Spectral gap of a quantum graph with eight vertices and 13 wires

The wires are AB, AF, BF of length 1; AC, CD, CE, FG of length 2; BC, CF, DG, DH, EF, EG of length 3. The Hamiltonian is −d²/dx², with ψ continuous and outgoing slopes that add up to zero at each vertex, so λ₁ = 0. Bound the gap λ₂. How far does it fall when a wire is cut at its midpoint?

Bounds are rounded outwards (lower ones down, upper ones up). Percentages and ratios come from the printed bounds.

Cutting DH disconnects the graph, so rearrangement compares it only with an interval of the same length 29 (Nicaise): λ₂ ≥ π²/841 ≥ 0.0117.

From above, take ψ linear on each wire, with A = −2, B = −2, C = −1, D = 4, E = −2, F = −2, G = 0, H = 9.

wire | ℓ | ∫ψ′² | ∫ψ | ∫ψ²
AB | 1 | 0 | −2 | 4
AC | 2 | 1/2 | −3 | 14/3
AF | 1 | 0 | −2 | 4
BC | 3 | 1/3 | −9/2 | 7
BF | 1 | 0 | −2 | 4
CD | 2 | 25/2 | 3 | 26/3
CE | 2 | 1/2 | −3 | 14/3
CF | 3 | 1/3 | −9/2 | 7
DG | 3 | 16/3 | 6 | 16
DH | 3 | 25/3 | 39/2 | 133
EF | 3 | 0 | −6 | 12
EG | 3 | 4/3 | −3 | 4
FG | 2 | 2 | −2 | 8/3
all | 29 | 187/6 | −7/2 | 635/3

With its mean removed, λ₂ ≤ (187/6)/(635/3 − (−7/2)²/29) = 986/6683 ≤ 0.1476.

On all such functions, ∫ψ′² − 0.144∫ψ² has the diagonal (2.308, 2.093, 1.591, 0.7827, 0.7827, 2.687, 0.7827, 0.1893) and the off-diagonals −1.024 for ℓ = 1, −0.548 for ℓ = 2 and −0.4053 for ℓ = 3. Of its pivots 2.31, 1.64, 1.20, 0.533, 0.417, −4.58, 1.25, 0.0071, one is negative, so these functions' gap exceeds 0.144. The rest of a general ψ vanishes at the vertices, adds its energy without a cross term, and costs at least π²/9. By Cauchy–Schwarz, 1/λ₂ ≤ 1/0.144 + 9/π², so λ₂ ≥ 0.1272. Dividing the wires into equal elements, the same two arguments give:

length | nodes | lower | upper | width/upper | time
1 | 24 | 0.1335 | 0.1355 | 1.5% | 2 ms
1/2 | 53 | 0.13384 | 0.13431 | 0.35% | 2 ms
1/4 | 111 | 0.13390 | 0.13403 | 0.097% | 10 ms
1/8 | 227 | 0.133922 | 0.133952 | 0.022% | 30 ms

On a wire of length ℓ, a solution of energy k² is fixed by its end values, which allows an exact count. The number of levels below k² is Σ⌊kℓ/π⌋ plus the number of negative Gaussian pivots of the vertex matrix with diagonal Σ cot kℓ and off-diagonals −1/sin kℓ.

Here every kℓ is below π, so only the pivots count.

k | pivots, A to H | count
0.36596 | 6.33, 4.50, 3.30, 1.46, 1.14, −12.5, 3.44, 8.8×10⁻⁶ | 1
0.36597 | 6.33, 4.50, 3.30, 1.46, 1.14, −12.5, 3.44, −5.3×10⁻⁵ | 2

The count alone gives 0.1339267 ≤ λ₂ ≤ 0.1339341, and its lower bound is 11 times the first one.

A cut only removes a constraint, so it cannot raise λ₂. The same count is repeated for each wire that lies on a loop.

cut | trial ψ at its vertices | new λ₂ ≥ | new λ₂ ≤ | change of midpoint
CD | −1, 4 | 0.052163 | 0.052164 | −61%
DG | 4, 0 | 0.079952 | 0.079953 | −40%
EG | −2, 0 | 0.12123 | 0.12124 | −9.5%
FG | −2, 0 | 0.10403 | 0.10404 | −22%
AC | −2, −1 | 0.12837 | 0.12838 | −4.1%
BC | −2, −1 | 0.12978 | 0.12979 | −3.1%
CE | −1, −2 | 0.12600 | 0.12601 | −5.9%
CF | −1, −2 | 0.13095 | 0.13096 | −2.2%
AB | −2, −2 | 0.13381 | 0.13382 | −0.09%
AF | −2, −2 | 0.13391 | 0.13392 | −0.01%
BF | −2, −2 | 0.13368 | 0.13369 | −0.18%
EF | −2, −2 | 0.13354 | 0.13355 | −0.29%

Among these, the largest fall is 61%, for CD.